Bazley's bounds for two electrons on a sphere around a magnetic monopole, with screened Coulomb repulsion

Two electrons on a sphere that is pierced evenly by six flux quanta have H = ½(π₁² + π₂²) + V, with V = 30/(r + r³) along the chord r, for unit radius. The π are kinetic momenta, every Landau level is kept, and there is no Zeeman term. E is the second level with total angular momentum 0, whose states are spatially symmetric.

Bounds are rounded outwards (lower ones down, upper ones up). Gaps come from the printed numbers.

Write the state as f(r) times the free state in the lowest Landau level. On f, H = 3 + K + V, and means ⟨…⟩ have the weight r¹³ on [0, 2]. Here Krᵏ = ¼k(k + 14) rᵏ − k(k + 12) rᵏ⁻², so Kr² = −28 + 8r² and Kr⁴ = −64r² + 18r⁴. ⟨Krᵏ⟩ = 0 and ⟨r⟩ = 28/15 give ⟨r²⟩ = 7/2, ⟨r³⟩ = 112/17, ⟨r⁴⟩ = 112/9, ⟨r⁵⟩ = 448/19, ⟨r⁶⟩ = 224/5, ⟨r⁷⟩ = 256/3, ⟨r⁸⟩ = 1792/11, ⟨r⁹⟩ = 7168/23 and ⟨r¹¹⟩ = 28672/25.

K has eigenfunctions f₀ = 1, f₁ = 1 − (2/7)r² and f₂ = 1 − (9/14)r² + (45/448)r⁴, at 0, 8 and 18, and ⟨f₁²⟩ = ⟨1 − (4/7)r² + (4/49)r⁴⟩ = 1 − 2 + 64/63 = 1/63 and ⟨f₂²⟩ = ⟨1 − (9/7)r² + (963/1568)r⁴ − (405/3136)r⁶ + (2025/200704)r⁸⟩ = 1 − 9/2 + 107/14 − 81/14 + 2025/1232 = 1/1232. If P projects on the first n, Schwarz's inequality gives Bazley's V ≥ P(PV⁻¹P)⁻¹P. K plus this smaller operator is an n × n matrix with all other levels untouched, so its levels are lower bounds. V⁻¹ = (r + r³)/30 needs
⟨f₀|r + r³|f₀⟩ = ⟨r + r³⟩ = 28/15 + 112/17 = 2156/255
⟨f₀|r + r³|f₁⟩ = ⟨r + (5/7)r³ − (2/7)r⁵⟩ = 28/15 + 80/17 − 128/19 = −796/4845
⟨f₁|r + r³|f₁⟩ = ⟨r + (3/7)r³ − (24/49)r⁵ + (4/49)r⁷⟩ = 28/15 + 48/17 − 1536/133 + 1024/147 = 8492/79135
⟨f₀|r + r³|f₂⟩ = ⟨r + (5/14)r³ − (243/448)r⁵ + (45/448)r⁷⟩ = 28/15 + 40/17 − 243/19 + 60/7 = 53/33915
⟨f₁|r + r³|f₂⟩ = ⟨r + (1/14)r³ − (2021/3136)r⁵ + (801/3136)r⁷ − (45/1568)r⁹⟩ = 28/15 + 8/17 − 2021/133 + 1068/49 − 1440/161 = −35027/5460315
⟨f₂|r + r³|f₂⟩ = ⟨r − (2/7)r³ − (1053/1568)r⁵ + (1521/3136)r⁷ − (23895/200704)r⁹ + (2025/200704)r¹¹⟩ = 106447/21841260.
Normalized, V⁻¹ ≈ [[0.2818, −0.04347, 0.001828], [−0.04347, 0.2254, −0.05957], [0.001828, −0.05957, 0.2001]], which is inverted before rounding.
For n = 2, inverting and adding K gives [[3.657, 0.705], [0.705, 12.574]], with second eigenvalue 8.1155 + √(4.4585² + 0.705²) ≈ 12.629 < 18, so E − 3 ≥ 12.629.
For n = 3, inverting and adding K gives [[3.664, 0.757, 0.192], [0.757, 12.973, 1.473], [0.192, 1.473, 23.433]], with second eigenvalue 12.827 < 30, so E − 3 ≥ 12.826.

Rayleigh–Ritz in the same functions gives upper bounds. Here are the bounds on E − 3, with gaps relative to V's shift of this level, about 4.83.
n | lower | upper | gap
2 | 12.629 | 13.084 | 9.4%
3 | 12.8266 | 12.8335 | 0.14%
4 | 12.83121 | 12.83150 | 0.0060%
8 | 12.831433414 | 12.831433490 | 1.6×10⁻⁶%
16 | 12.83143347871 | 12.83143347877 | 1.2×10⁻⁹%
Even functions miss the cusp f′(0)/f(0) = 30/13. Altogether 15.83143347871 ≤ E ≤ 15.83143347877.